A lower bound worked in full for H₂GeAlH, (4e, 4o)

The model geometry is Cs, with these bond lengths in Å: Al–Ge 2.32; Al–H1 1.59; Ge–H2, Ge–H3 1.72. Angles: H2–Ge–Al 53°, H1–Al–Ge 157°. Dihedral: H2–Ge–Al–H1 −50°. H is the Coulomb Hamiltonian of 4 electrons in the 4 natural orbitals of a ¹A′ CASSCF/cc-pVDZ solution, with 22 inner orbitals (17 a′, 5 a″) kept full.

Orbitals (Cs labels; main atomic weights):
1 (a′): σ(Ge–H); H2/H3 1s 44%, Ge 4p 36%
2 (a″): σ(Ge–H); H2/H3 1s 59%, Ge 4p 26%
3 (a″): mixed; Ge 4p 45%, H2/H3 1s 38%
4 (a′): σ*(Ge–H); H2/H3 1s 48%, Ge 4p 32%

With E_pq = Σ_σ a†_pσ a_qσ, and leaving out the constant energy of the nuclei and inner orbitals, H = Σ h_pq E_pq + ½ Σ (pq|rs)(E_pq E_rs − δ_qr E_ps). The integrals below, rounded to whole millihartrees (mEh), define this finite model, whose lower bounds say nothing about the continuum. Those not related to them by permutation symmetry are zero.
h₁₁ = −1498, h₂₂ = −1464, h₃₃ = −912, h₄₄ = −926, h₁₄ = 73, h₂₃ = 136
(11|11) = 380, (22|22) = 385, (33|33) = 363, (44|44) = 429, (11|22) = 369, (11|33) = 347, (11|44) = 389, (22|33) = 361, (22|44) = 390, (33|44) = 377
(12|12) = 103, (13|13) = 57, (14|14) = 66, (23|23) = 75, (24|24) = 78, (34|34) = 104
(11|14) = −37, (11|23) = −69, (12|13) = −68, (12|24) = −77, (12|34) = 95, (13|24) = 63, (13|34) = −72, (14|22) = −58, (14|23) = 57, (14|33) = −52, (14|44) = −57, (22|23) = −67, (23|33) = −54, (23|44) = −84, (24|34) = −84

Enclose its lowest singlet energy E by a trial state and a certificate short enough to check.

Energy bounds are rounded outwards (lower ones down, upper ones up), and floors on eigenvalues and the certificate's constant are rounded down. Gaps come from the printed energies.

The determinant Φ with occupations |2200⟩ has E₀ = 2h₁₁ + 2h₂₂ + (11|11) + (22|22) + 4(11|22) − 2(12|12) = −3889. These orthogonal functions have its spin:
E₃₂²Φ/2, with coupling to Φ (23|23) = 75, lies −2h₂₂ + 2h₃₃ − (22|22) + (33|33) − 4(11|22) + 4(11|33) + 2(12|12) − 2(13|13) = 1086 above it
E₃₁E₄₂Φ, with squared norm 4 and coupling to Φ 4(13|24) − 2(14|23) = 138
E₄₁²Φ/2, with coupling to Φ (14|14) = 66
E₄₂²Φ/2, with coupling to Φ (24|24) = 78
E₃₁²Φ/2, with coupling to Φ (13|13) = 57
On Φ and these, H − E₀ has the lower triangle [0; 75, 1086; 138, −304, 5132; 66, 0, −304, 1327; 78, 104, 62, 103, 1274; 57, 103, 62, 104, 0, 1179]. The coefficients 1, −0.07, −0.03, −0.05, −0.05, −0.04 give E ≤ −3889 − 19.0291/1.0151 ≤ −3907.74. Full CI, which is numerically exact, gives E ≤ −3918.160, so the correlation energy E₀ − E is 29.160 mEh.

On 4 electrons, H is a sum over pairs of K = (h + h′)/3 + v, where h and h′ act on the pair's two electrons and v is their repulsion. A singlet has on average 3 singlet and 3 triplet pairs. Each costs at least K's lowest eigenvalue for its spin (the D condition). The normalized pair 11 has 2×(−1498)/3 + 380 = −618.7, and 12 has (−1498 − 1464)/3 + 369 ± 103. Here are K's blocks, as rounded lower triangles, each with a floor on its eigenvalues that was proved by exact elimination.
Singlet 11, 14, 22, 23, 33, 44: [−618.7; −17.9, −353.0; 103.0, −108.9, −591.0; −96.2, 158.0, −30.6, −356.0; 57.0, −101.8, 75.0, −12.3, −245.0; 66.0, −46.2, 78.0, −118.8, 104.0, −188.3] ≥ −737.6
Singlet 12, 13, 24, 34: [−515.3; −91.7, −399.3; −110.7, 152.0, −328.7; 120.0, −99.7, −122.7, −131.7] ≥ −580.1
Triplet 12, 13, 24, 34: [−721.3; 44.3, −513.3; −43.3, 38.0, −484.7; 6.0, −44.3, 45.3, −339.7] ≥ −741.9
Triplet 14, 23: [−485.0; 32.0, −506.0] ≥ −529.2
So E ≥ −3×737.6 − 3×741.9 = −4438.5, a gap of 1784% of the correlation energy.

Holes give the Q condition. The full shell has the Fock elements F₁₁ = −1498 + 380 + 2×369 − 103 + 2×347 − 57 + 2×389 − 66 = 866, F₂₂ = −1464 + 385 + 2×369 − 103 + 2×361 − 75 + 2×390 − 78 = 905, F₃₃ = −912 + 363 + 2×347 − 57 + 2×361 − 75 + 2×377 − 104 = 1385, F₄₄ = −926 + 429 + 2×389 − 66 + 2×390 − 78 + 2×377 − 104 = 1567, F₁₄ = −92 and F₂₃ = −139, and the energy tr(h + F) = −77. Its 4 holes have −F for h and the same repulsion, and form 3 singlet and 3 triplet pairs.
Singlet 11, 14, 22, 23, 33, 44: [−197.3; −9.0, −356.0; 103.0, −108.9, −218.3; −96.2, 158.0, −29.2, −327.3; 57.0, −101.8, 75.0, −10.8, −560.3; 66.0, −37.2, 78.0, −118.8, 104.0, −615.7] ≥ −731.5
Singlet 12, 13, 24, 34: [−118.3; −90.7, −346.3; −104.3, 152.0, −356.0; 120.0, −93.3, −121.7, −503.0] ≥ −579.5
Triplet 12, 13, 24, 34: [−324.3; 45.3, −460.3; −49.7, 38.0, −512.0; 6.0, −50.7, 46.3, −711.0] ≥ −735.4
Triplet 14, 23: [−488.0; 32.0, −477.3] ≥ −515.2
So E ≥ −77 − 3×731.5 − 3×735.4 = −4477.7, a gap of 1919%.

Subtracting squares first does better. Let γ_pq = ⟨E_pq⟩ and Γ_pq,rs = Σ_στ ⟨a†_pσ a†_qτ a_sτ a_rσ⟩ = Γ_qp,sr = Γ_rs,pq in a real state, so that ⟨H⟩ = Σ h_pq γ_pq + ½ Σ (pr|qs) Γ_pq,rs. ‖B‖² is ⟨B†B⟩ summed over any spin components, P†_pq = a†_p↑a†_q↓ + a†_q↑a†_p↓ (one term if p = q), and σ_pq = a†_p σ a_q with Pauli's matrices.
s₁ = ‖P†₁₂ − 0.32P†₂₄ − 0.29P†₁₃ + 0.11P†₃₄‖² = 2.3972 − 1.0841γ₁₁ − 1.1024γ₂₂ − 0.0962γ₃₃ − 0.1145γ₄₄ + 0.7038γ₁₄ + 0.6504γ₂₃ + Γ₁₂,₁₂ + Γ₁₂,₂₁ + 0.0841Γ₁₃,₁₃ + 0.0841Γ₁₃,₃₁ + 0.1024Γ₂₄,₂₄ + 0.1024Γ₂₄,₄₂ + 0.0121Γ₃₄,₃₄ + 0.0121Γ₃₄,₄₃ − 0.58Γ₁₂,₁₃ − 0.64Γ₁₂,₂₄ − 0.58Γ₁₂,₃₁ + 0.22Γ₁₂,₃₄ − 0.64Γ₁₂,₄₂ + 0.22Γ₁₂,₄₃ + 0.1856Γ₁₃,₂₄ − 0.0638Γ₁₃,₃₄ + 0.1856Γ₁₃,₄₂ − 0.0638Γ₁₃,₄₃ − 0.0704Γ₂₄,₃₄ − 0.0704Γ₂₄,₄₃
s₂ = ‖P†₂₂ + 0.9P†₁₁ + 0.13P†₄₄ + 0.11P†₃₃‖² = 1.839 − 0.81γ₁₁ − γ₂₂ − 0.0121γ₃₃ − 0.0169γ₄₄ + 0.405Γ₁₁,₁₁ + 0.5Γ₂₂,₂₂ + 0.00605Γ₃₃,₃₃ + 0.00845Γ₄₄,₄₄ + 0.9Γ₁₁,₂₂ + 0.099Γ₁₁,₃₃ + 0.117Γ₁₁,₄₄ + 0.11Γ₂₂,₃₃ + 0.13Γ₂₂,₄₄ + 0.0143Γ₃₃,₄₄
s₃ = ‖P†₂₃ − 0.94P†₁₁ + 0.79P†₁₄ − 0.05P†₄₄‖² = 4.1343 − 1.5077γ₁₁ − γ₂₂ − γ₃₃ − 0.6266γ₄₄ + 1.5642γ₁₄ + 0.4418Γ₁₁,₁₁ + 0.6241Γ₁₄,₁₄ + 0.6241Γ₁₄,₄₁ + Γ₂₃,₂₃ + Γ₂₃,₃₂ + 0.00125Γ₄₄,₄₄ − 1.4852Γ₁₁,₁₄ − 1.88Γ₁₁,₂₃ + 0.047Γ₁₁,₄₄ + 1.58Γ₁₄,₂₃ + 1.58Γ₁₄,₃₂ − 0.079Γ₁₄,₄₄ − 0.1Γ₂₃,₄₄
s₄ = ‖P†₁₄ + 0.89P†₂₃ − 0.68P†₂₂ − 0.06P†₃₃‖² = 4.0502 − γ₁₁ − 1.2545γ₂₂ − 0.7957γ₃₃ − γ₄₄ + 1.3172γ₂₃ + Γ₁₄,₁₄ + Γ₁₄,₄₁ + 0.2312Γ₂₂,₂₂ + 0.7921Γ₂₃,₂₃ + 0.7921Γ₂₃,₃₂ + 0.0018Γ₃₃,₃₃ − 1.36Γ₁₄,₂₂ + 1.78Γ₁₄,₂₃ + 1.78Γ₁₄,₃₂ − 0.12Γ₁₄,₃₃ − 1.2104Γ₂₂,₂₃ + 0.0408Γ₂₂,₃₃ − 0.1068Γ₂₃,₃₃
s₅ = ‖σ₃₄ + 0.85σ₁₂ + 0.74σ₄₃ + 0.68σ₂₁‖² = 1.3872γ₁₁ + 2.1675γ₂₂ + 1.6428γ₃₃ + 3γ₄₄ − 2.3698Γ₁₂,₁₂ − 1.1849Γ₁₂,₂₁ − 3.0952Γ₃₄,₃₄ − 1.5476Γ₃₄,₄₃ − 3.468Γ₁₁,₂₂ − 2.618Γ₁₃,₂₄ − 5.236Γ₁₃,₄₂ − 2.7064Γ₁₄,₂₃ − 5.4128Γ₁₄,₃₂ − 4.44Γ₃₃,₄₄
s₆ = ‖P†₁₃ + 0.84P†₂₄ + 0.55P†₁₂ + 0.04P†₃₄‖² = 4.0194 − 1.3025γ₁₁ − 1.0081γ₂₂ − 1.0016γ₃₃ − 0.7072γ₄₄ − 1.004γ₁₄ − 1.1672γ₂₃ + 0.3025Γ₁₂,₁₂ + 0.3025Γ₁₂,₂₁ + Γ₁₃,₁₃ + Γ₁₃,₃₁ + 0.7056Γ₂₄,₂₄ + 0.7056Γ₂₄,₄₂ + 0.0016Γ₃₄,₃₄ + 0.0016Γ₃₄,₄₃ + 1.1Γ₁₂,₁₃ + 0.924Γ₁₂,₂₄ + 1.1Γ₁₂,₃₁ + 0.044Γ₁₂,₃₄ + 0.924Γ₁₂,₄₂ + 0.044Γ₁₂,₄₃ + 1.68Γ₁₃,₂₄ + 0.08Γ₁₃,₃₄ + 1.68Γ₁₃,₄₂ + 0.08Γ₁₃,₄₃ + 0.0672Γ₂₄,₃₄ + 0.0672Γ₂₄,₄₃
s₇ = ‖E₁₃ + 0.77E₂₄ + 0.14E₄₂ + 0.11E₃₁‖² = 0.0121γ₁₁ + 0.0196γ₂₂ + γ₃₃ + 0.5929γ₄₄ + 1.0121Γ₁₃,₃₁ + 0.6125Γ₂₄,₄₂ + 0.22Γ₁₁,₃₃ + 0.4494Γ₁₂,₃₄ + 1.5708Γ₁₄,₃₂ + 0.2156Γ₂₂,₄₄
s₈ = ‖σ₁₄ + 0.95σ₂₃ − 0.11σ₃₂ − 0.1σ₄₁‖² = 0.03γ₁₁ + 0.0363γ₂₂ + 2.7075γ₃₃ + 3γ₄₄ − 2.02Γ₁₄,₁₄ − 1.01Γ₁₄,₄₁ − 1.8292Γ₂₃,₂₃ − 0.9146Γ₂₃,₃₂ + 0.6Γ₁₁,₄₄ + 0.82Γ₁₂,₃₄ + 0.41Γ₁₂,₄₃ − 3.844Γ₁₃,₂₄ − 1.922Γ₁₃,₄₂ + 0.627Γ₂₂,₃₃
s₉ = ‖P†₂₃ − 0.75P†₁₄ + 0.2P†₂₂ − 0.02P†₃₃‖² = 3.1654 − 0.5625γ₁₁ − 1.04γ₂₂ − 1.0004γ₃₃ − 0.5625γ₄₄ − 0.36γ₂₃ + 0.5625Γ₁₄,₁₄ + 0.5625Γ₁₄,₄₁ + 0.02Γ₂₂,₂₂ + Γ₂₃,₂₃ + Γ₂₃,₃₂ + 0.0002Γ₃₃,₃₃ − 0.3Γ₁₄,₂₂ − 1.5Γ₁₄,₂₃ − 1.5Γ₁₄,₃₂ + 0.03Γ₁₄,₃₃ + 0.4Γ₂₂,₂₃ − 0.004Γ₂₂,₃₃ − 0.04Γ₂₃,₃₃
s₁₀ = ‖σ₂₁ + 0.97σ₁₂ − 0.95σ₃₄ − 0.76σ₄₃‖² = 3γ₁₁ + 2.8227γ₂₂ + 1.7328γ₃₃ + 2.7075γ₄₄ − 3.8818Γ₁₂,₁₂ − 1.9409Γ₁₂,₂₁ − 2.9602Γ₃₄,₃₄ − 1.4801Γ₃₄,₄₃ − 5.82Γ₁₁,₂₂ + 3.3744Γ₁₃,₂₄ + 6.7488Γ₁₃,₄₂ + 3.363Γ₁₄,₂₃ + 6.726Γ₁₄,₃₂ − 4.332Γ₃₃,₄₄

In ⟨H⟩ − 241s₁ − 247.7s₂ − 65s₃ − 95s₄ − 34.6s₅ − 13s₆ − 19s₇ − 8s₈ − 4s₉ − 0.7s₁₀, these coefficients change:
constant: −2.3972×241 − 1.839×247.7 − 4.1343×65 − 4.0502×95 − 4.0194×13 − 3.1654×4 ≥ −1751.66
γ₁₁: −1498 + 1.0841×241 + 0.81×247.7 + 1.5077×65 + 95 − 1.3872×34.6 + 1.3025×13 − 0.0121×19 − 0.03×8 + 0.5625×4 − 3×0.7 ≈ −874.48
γ₂₂: −1464 + 1.1024×241 + 247.7 + 65 + 1.2545×95 − 2.1675×34.6 + 1.0081×13 − 0.0196×19 − 0.0363×8 + 1.04×4 − 2.8227×0.7 ≈ −826.81
γ₃₃: −912 + 0.0962×241 + 0.0121×247.7 + 65 + 0.7957×95 − 1.6428×34.6 + 1.0016×13 − 19 − 2.7075×8 + 1.0004×4 − 1.7328×0.7 ≈ −826.92
γ₄₄: −926 + 0.1145×241 + 0.0169×247.7 + 0.6266×65 + 95 − 3×34.6 + 0.7072×13 − 0.5929×19 − 3×8 + 0.5625×4 − 2.7075×0.7 ≈ −888.01
γ₁₄: 146 − 0.7038×241 − 1.5642×65 + 1.004×13 ≈ −112.24
γ₂₃: 272 − 0.6504×241 − 1.3172×95 + 1.1672×13 + 0.36×4 ≈ 6.73
Γ₁₁,₁₁: 190 − 0.405×247.7 − 0.4418×65 ≈ 60.96
Γ₁₂,₁₂: 369 − 241 + 2.3698×34.6 − 0.3025×13 + 3.8818×0.7 ≈ 208.78
Γ₁₂,₂₁: 103 − 241 + 1.1849×34.6 − 0.3025×13 + 1.9409×0.7 ≈ −99.58
Γ₁₃,₁₃: 347 − 0.0841×241 − 13 ≈ 313.73
Γ₁₃,₃₁: 57 − 0.0841×241 − 13 − 1.0121×19 ≈ 4.5
Γ₁₄,₁₄: 389 − 0.6241×65 − 95 + 2.02×8 − 0.5625×4 ≈ 267.34
Γ₁₄,₄₁: 66 − 0.6241×65 − 95 + 1.01×8 − 0.5625×4 ≈ −63.74
Γ₂₂,₂₂: 192.5 − 0.5×247.7 − 0.2312×95 − 0.02×4 ≈ 46.61
Γ₂₃,₂₃: 361 − 65 − 0.7921×95 + 1.8292×8 − 4 ≈ 231.38
Γ₂₃,₃₂: 75 − 65 − 0.7921×95 + 0.9146×8 − 4 ≈ −61.93
Γ₂₄,₂₄: 390 − 0.1024×241 − 0.7056×13 ≈ 356.15
Γ₂₄,₄₂: 78 − 0.1024×241 − 0.7056×13 − 0.6125×19 ≈ 32.51
Γ₃₃,₃₃: 181.5 − 0.00605×247.7 − 0.0018×95 − 0.0002×4 ≈ 179.83
Γ₃₄,₃₄: 377 − 0.0121×241 + 3.0952×34.6 − 0.0016×13 + 2.9602×0.7 ≈ 483.23
Γ₃₄,₄₃: 104 − 0.0121×241 + 1.5476×34.6 − 0.0016×13 + 1.4801×0.7 ≈ 155.65
Γ₄₄,₄₄: 214.5 − 0.00845×247.7 − 0.00125×65 ≈ 212.33
Γ₁₁,₁₄: −74 + 1.4852×65 ≈ 22.54
Γ₁₁,₂₂: 103 − 0.9×247.7 + 3.468×34.6 + 5.82×0.7 ≈ 4.14
Γ₁₁,₂₃: −136 + 1.88×65 = −13.8
Γ₁₁,₃₃: 57 − 0.099×247.7 − 0.22×19 ≈ 28.3
Γ₁₁,₄₄: 66 − 0.117×247.7 − 0.047×65 − 0.6×8 ≈ 29.16
Γ₁₂,₁₃: −138 + 0.58×241 − 1.1×13 = −12.52
Γ₁₂,₂₄: −154 + 0.64×241 − 0.924×13 ≈ −11.77
Γ₁₂,₃₁: −136 + 0.58×241 − 1.1×13 = −10.52
Γ₁₂,₃₄: 126 − 0.22×241 − 0.044×13 − 0.4494×19 − 0.82×8 ≈ 57.31
Γ₁₂,₄₂: −116 + 0.64×241 − 0.924×13 ≈ 26.23
Γ₁₂,₄₃: 114 − 0.22×241 − 0.044×13 − 0.41×8 ≈ 57.13
Γ₁₃,₂₄: 190 − 0.1856×241 + 2.618×34.6 − 1.68×13 + 3.844×8 − 3.3744×0.7 ≈ 242.4
Γ₁₃,₃₄: −144 + 0.0638×241 − 0.08×13 ≈ −129.66
Γ₁₃,₄₂: 114 − 0.1856×241 + 5.236×34.6 − 1.68×13 + 1.922×8 − 6.7488×0.7 ≈ 239.25
Γ₁₃,₄₃: −104 + 0.0638×241 − 0.08×13 ≈ −89.66
Γ₁₄,₂₂: −154 + 1.36×95 + 0.3×4 = −23.6
Γ₁₄,₂₃: 190 − 1.58×65 − 1.78×95 + 2.7064×34.6 + 1.5×4 − 3.363×0.7 ≈ 15.49
Γ₁₄,₃₂: 126 − 1.58×65 − 1.78×95 + 5.4128×34.6 − 1.5708×19 + 1.5×4 − 6.726×0.7 ≈ 12.93
Γ₁₄,₃₃: −144 + 0.12×95 − 0.03×4 = −132.72
Γ₁₄,₄₄: −114 + 0.079×65 ≈ −108.87
Γ₂₂,₂₃: −134 + 1.2104×95 − 0.4×4 ≈ −20.61
Γ₂₂,₃₃: 75 − 0.11×247.7 − 0.0408×95 − 0.627×8 + 0.004×4 ≈ 38.88
Γ₂₂,₄₄: 78 − 0.13×247.7 − 0.2156×19 ≈ 41.7
Γ₂₃,₃₃: −108 + 0.1068×95 + 0.04×4 ≈ −97.69
Γ₂₃,₄₄: −168 + 0.1×65 = −161.5
Γ₂₄,₃₄: −168 + 0.0704×241 − 0.0672×13 ≈ −151.91
Γ₂₄,₄₃: −168 + 0.0704×241 − 0.0672×13 ≈ −151.91
Γ₃₃,₄₄: 104 − 0.0143×247.7 + 4.44×34.6 + 4.332×0.7 ≈ 257.11
Sharing each, unrounded, among its equal moments gives new integrals, and a new K.
Singlet 11, 14, 22, 23, 33, 44: [−461.06; −10.52, −383.89; 4.14, −16.69, −458.00; −9.76, 14.21, −12.99, −381.79; 28.30, −93.85, 38.88, −67.49, −191.62; 29.16, −103.43, 41.70, −114.20, 257.11, −167.35] ≥ −464.24
Singlet 12, 13, 24, 34: [−457.89; −10.40, −248.90; −11.48, 240.83, −182.95; 57.22, −128.37, −150.79, 67.23] ≥ −464.20
Triplet 12, 13, 24, 34: [−258.74; 0.12, −257.90; −0.29, 1.58, −247.97; 0.09, −1.29, 1.12, −244.06] ≥ −258.81
Triplet 14, 23: [−256.42; 1.28, −257.93] ≥ −258.67
So E ≥ −1751.66 − 3×464.24 − 3×258.81 = −3920.81, a gap of 9.1%, and with the short trial state −3920.81 ≤ E ≤ −3907.74.

What each square buys, with the weights optimized afresh each time:
square | E ≥ with those up to it | E ≥ with all but it
s₁ | −4211 | −4207
s₂ | −4062.4 | −4146
s₃ | −4031.2 | −3984.4
s₄ | −3989.9 | −3990.6
s₅ | −3928.1 | −3983.8
s₆ | −3924.8 | −3925.4
s₇ | −3922.6 | −3924.2
s₈ | −3920.8 | −3922.0
s₉ | −3920.5 | −3920.5
s₁₀ | −3920.3 | −3920.5

A semidefinite program over all squares of aa, a†a† and a†a (DQG) certifies −3918.529 (a gap of 1.3%, in 0.02 s). Adding T1 and T2′, the sums of two squares of cubic operators whose three-electron terms cancel, gives −3918.161 (exact but for rounding).